Pairing of 20 active electrons in shells of a circular disc: quasi-spin bounds

Above twelve frozen levels, the model keeps seven levels at ε = 0, 1.9, 2, 3.2, 3.6, 4.6, 4.9 (in model units), with room for Ω = 2, 2, 2, 2, 1, 2, 2 time-reversed pairs. All 20 electrons are paired (seniority 0). With p_j pairs in level j, and S₊ = Σ S_j₊ creating a pair in any state,
H = 3.8 p₂ + 4 p₃ + 6.4 p₄ + 7.2 p₅ + 9.2 p₆ + 9.8 p₇ − G S₊S₋, G = 1.
Bound the lowest energy E in this sector.

Bounds are rounded outwards (lower ones down, upper ones up), and the terms that go into them to the safe side. Gaps come from the printed numbers, unless stated otherwise.

The levels are quasi-spins 1, 1, 1, 1, 1/2, 1, 1, with S_j₊S_j₋ = p_j(Ω_j − p_j + 1). The Fermi sea p = (2, 2, 2, 2, 1, 1, 0) gives E ≤ 44.8 − 1·(2·1 + 2·1 + 2·1 + 2·1 + 1·1 + 1·2) = 33.8. The total quasi-spin is ≤ 13/2, so its Casimir gives S₊S₋ ≤ 10·4 = 40 and E ≥ 44.8 − 1·40 = 4.8. The state φ that attains 40 fills each level to 10/13, and has energy (10/13)·73.6 − 40 ≤ 16.62.

Cauchy–Schwarz. Here the hole ordering S₊S₋ = S₋S₊ + 7 does better. With weights w = 0.103, 0.128, 0.13, 0.154, 0.082, 0.196, 0.207 of sum 1, S₋S₊ ≤ Σ S_j₋S_j₊/w_j, so H ≥ Σ f_j(p_j) − 7 with convex f_j:
f₁ = −(1/0.103)(p + 1)(2 − p), increments 0, 19.42
f₂ = 3.8 p − (1/0.128)(p + 1)(2 − p), increments 3.80, 19.43
f₃ = 4 p − (1/0.13)(p + 1)(2 − p), increments 4.00, 19.38
f₄ = 6.4 p − (1/0.154)(p + 1)(2 − p), increments 6.40, 19.39
f₅ = 7.2 p − (1/0.082)(p + 1)(1 − p), increments 19.40
f₆ = 9.2 p − (1/0.196)(p + 1)(2 − p), increments 9.20, 19.40
f₇ = 9.8 p − (1/0.207)(p + 1)(2 − p), increments 9.80, 19.46
The 10 smallest increments end at 19.40 (next: 19.42) and give p = (1, 1, 2, 2, 1, 2, 1), so E ≥ −19.418 − 11.825 + 8 + 12.8 + 7.2 + 18.4 + 0.138 − 7 ≥ 8.29.

Schur complement. The state φ draws 10 of 13 places without replacement, so its energy variance is (10·3/12)·[556/13 − (73.6/13)²] ≤ 26.791. Orthogonal to φ the quasi-spin is ≤ 11/2, so S₊S₋ ≤ 9·3 and H ≥ 44.8 − 1·27 = 17.8. With φ's energy rounded down, the lower root of (16.615 − E)(17.8 − E) = 26.791 gives E ≥ 11.99.

Two-level pieces. Write H as a sum of six pieces, each with one step of the spectrum and a share of G, so that E is at least the sum of their minima. With q pairs above level k, a piece is tridiagonal in q, for two quasi-spins that Perron–Frobenius makes maximal.
k | piece | quasi-spins | q | lowest ≥
1 | 3.8 q − 0.19 S₊S₋ | 1, 11/2 | 8 to 10 | 23.550
2 | 0.2 q − 0.02 S₊S₋ | 2, 9/2 | 6 to 9 | 0.519
3 | 2.4 q − 0.32 S₊S₋ | 3, 7/2 | 4 to 7 | −0.687
4 | 0.8 q − 0.11 S₊S₋ | 4, 5/2 | 2 to 5 | −1.603
5 | 2 q − 0.29 S₊S₋ | 9/2, 2 | 1 to 4 | −6.075
6 | 0.6 q − 0.07 S₊S₋ | 11/2, 1 | 0 to 2 | −2.043
Piece 1 has diagonal (23.94, 28.69, 34.2) and off-diagonal −0.19·(√54, √40). Shifted by −23.550, its pivots are 0.390, 0.142, 0.45 > 0.
Piece 2 has diagonal (0.64, 0.86, 1.16, 1.54) and off-diagonal −0.02·(√84, √96, √54). Shifted by −0.519, its pivots are 0.121, 0.0633, 0.0345, 0.39 > 0.
Piece 6 has diagonal (−1.4, −1.43, −1.18) and off-diagonal −0.07·(√40, √54). Shifted by 2.043, its pivots are 0.643, 0.308, 0.0044 > 0.
Summing all six, E ≥ 13.66.

Barta. No off-diagonal element of H is positive, so E is at least the least local energy Hψ/ψ of any ψ > 0. With the amplitude Π x_j^p_j on each placement of the 10 pairs, Hψ/ψ = Σ 2ε_j p_j − G[10 + (Σ p_j/x_j)(Σ (Ω_j − p_j) x_j)]. For x = 1, 0.802, 0.792, 0.667, 0.631, 0.525, 0.494, the five lowest of the 71 fillings p and the highest are
(2, 2, 2, 2, 0, 0, 2): 48 − 1·(10 + 14.0662·1.681) ≥ 14.354
(2, 2, 2, 2, 1, 0, 1): 45.4 − 1·(10 + 13.6266·1.544) ≥ 14.360
(2, 2, 2, 2, 1, 1, 0): 44.8 − 1·(10 + 13.5071·1.513) ≥ 14.363
(2, 2, 2, 0, 0, 2, 2): 53.6 − 1·(10 + 14.8772·1.965) ≥ 14.366
(2, 1, 0, 2, 1, 2, 2): 61.8 − 1·(10 + 15.6883·2.386) ≥ 14.367
(1, 2, 2, 2, 1, 2, 0): 54 − 1·(10 + 14.4119·1.988) ≥ 15.349
So E ≥ 14.354.

The projected BCS state (S₁₊ + 0.79 S₂₊ + 0.78 S₃₊ + 0.65 S₄₊ + 0.61 S₅₊ + 0.51 S₆₊ + 0.49 S₇₊)¹⁰|0⟩/10! has a squared norm of about 0.150, the t¹⁰ coefficient of (1 + t)² (1 + 0.6241 t)² (1 + 0.6084 t)² (1 + 0.4225 t)² (1 + 0.3721 t) (1 + 0.2601 t)² (1 + 0.2401 t)². It has ⟨p⟩ ≈ 1.79, 1.67, 1.66, 1.54, 0.743, 1.32, 1.28 and, from unrounded values, Σ 2ε_j⟨p_j⟩ ≤ 52.89377 and ⟨S₊S₋⟩ ≥ 38.21152, so E ≤ 52.89377 − 1·38.21152 ≤ 14.6823. Barta's least and greatest local energies Hψ/ψ for a converged ψ > 0 (71 components, 20 ms) give 14.6805 ≤ E ≤ 14.6806, with ⟨p⟩ ≈ 1.79, 1.67, 1.66, 1.54, 0.743, 1.33, 1.27. That upper bound is a gain of 19.1194 on the sea, of which this projected state misses 0.0089%.

The column G = 1 gives the gap from each lower bound above to 14.6806, as a share of that gain. The other two use their own gains, and retuned, unrounded bounds.
method | G = 0.25 | G = 1 | G = 4 | time
Casimir | 384% | 52% | 11% | <1 ms
Cauchy–Schwarz | 82% | 33% | 23% | 50 ms
Schur | 329% | 14% | 0.14% | <1 ms
two-level pieces | 67% | 5.3% | 0.30% | 0.1 s
Barta | 30% | 1.7% | 0.085% | 30 ms